Spin-polarized electrons in a Landau level at ν = 3/5 with V₁ and V₃ repulsion: bounds in the thermodynamic limit

Spin-polarized electrons are restricted to a Landau level of the infinite plane, at filling ν = 3/5. Pairs of relative angular momentum m have the energies V₁ = 0.5 and V₃ = 1, and the others none. The magnetic length is 1. Bound e, the least energy per particle of a translation-invariant state.

Bounds are rounded outwards (lower ones down, upper ones up). Gaps come from the printed numbers.

Uniform Hartree–Fock has e₀ = 2ν Σ V_m = 1.8. Fourier components b_G of the local filling add Σ b_G² U(G)/(2ν), where U = 4 Σ V_m L_m(G²) exp(−G²/2) = (6 − 14 G² + 6 G⁴ − (2/3) G⁶) exp(−G²/2). These periodic states (the crystals are triangular), averaged over translations, bound e from above. Each shows its first shells with |b_G| > 0.002, with U at the unrounded G, and r collects the other shells and the rounding.
Stripes of wave number 1.15, G ≈ 1.15, 2.30, 3.45: e₀ + (5/6)·[2·0.303²·(−1.839) + 2·0.094²·0.082 + 2·0.062²·(−1.132) + r] ≤ 1.512, with r ≈ −0.0007.
Hole crystal, G ≈ 1.70, 2.95, 3.41: e₀ + (5/6)·[6·0.193²·(−0.092) + 6·0.048²·(−1.300) + 6·0.018²·(−1.178) + r] ≤ 1.767, with r ≈ 9×10⁻⁵.
Two-hole bubbles, G ≈ 1.20, 2.09, 2.41: e₀ + (5/6)·[6·0.177²·(−1.800) + 6·0.012²·0.427 + 6·0.042²·(−0.191) + r] ≤ 1.478, with r ≈ −0.047.
Three-hole bubbles, G ≈ 0.98, 1.70, 1.97: e₀ + (5/6)·[6·0.174²·(−1.561) + 6·0.019²·(−0.092) + 6·0.047²·0.439 + r] ≤ 1.548, with r ≈ −0.025.

The pair projector on m has the Fourier transform 4π L_m(q²) exp(−q²/2), with Laguerre's L_m. A positive-definite interaction costs at least its Hartree energy less its self-energy, which for that projector is ν − (−1)^m per particle. Pairs with even m don't occur, so their energies can be changed freely, and the others can be lowered. So use any pair energies w_m with w_m ≤ V_m for odd m and P(x) = Σ w_m L_m(x) ≥ 0 for x = q² ≥ 0. As hole pairs can't be negative, the number of pairs per particle at each odd m is also at least 2(2ν − 1)/ν = 2/3. Then e ≥ 1 − (2/5) Σ_even w_m + (14/15) Σ_odd w_m.
With w₀, …, w₄ = 0.927, 0.5, 0.358, 0.186, 0.094, Σ w_m L_m(x) = 2.065 − 2.15 x + 1.48 x²/2! − 0.562 x³/3! + 0.094 x⁴/4!. An exact root count shows P ≥ 0, with local minima of 0.0025 at q ≈ 1.55 and 0.019 at q ≈ 3.09. So e ≥ 1 + (−2/5)·1.379 + (14/15)·0.686 ≥ 1.088.

The table gives the best such bound, with w_m to six places, as more m are used, so its rows are separate certificates that can beat the more coarsely rounded working above. It also describes the dual optimum (uncertified): the rings where P = 0, which carry all its structure factor, and its pairs per particle in each channel, which would be 6/5 without correlations.
m ≤ | e ≥ | gap | first rings, q | pairs, m = 1, 3, … | time
0 | 1.000 | 148% | – | – | 8 ms
2 | 1.000 | 148% | – | – | 0.1 s
4 | 1.090 | 120% | 1.55, 3.10 | 0.85, 0.67 | 0.5 s
6 | 1.090 | 120% | 1.55, 3.10 | 0.85, 0.67, 2.75 | 0.4 s
8 | 1.090 | 120% | 1.55, 3.10 | 0.85, 0.67, 2.75, 0.97 | 0.5 s
12 | 1.103 | 116% | 1.51, 2.77, 3.26 | 0.87, 0.67, 2.49, 1.01 | 0.4 s
20 | 1.106 | 116% | 1.50, 2.83, 3.36 | 0.88, 0.67, 2.40, 1.19 | 0.7 s
32 | 1.108 | 115% | 1.50, 2.77, 3.12 | 0.88, 0.67, 2.38, 1.22 | 1 s
So 1.108 ≤ e ≤ 1.478, with the lower bound from the row m ≤ 32, whose own certificate isn't printed. Gaps are shares of e₀ − 1.478 = 0.322, and include the trial state's error.

Other fillings, with m ≤ 20:
ν | e ≥ | e ≤ | best state tried
1/6 | 0.000 | 0 | Laughlin 1/5 with quasiholes
1/4 | 0.000 | 0.275 | two-electron bubbles
1/3 | 0.031 | 0.449 | two-electron bubbles
2/5 | 0.160 | 0.717 | two-electron bubbles
1/2 | 0.373 | 1.102 | stripes of wave number 1.15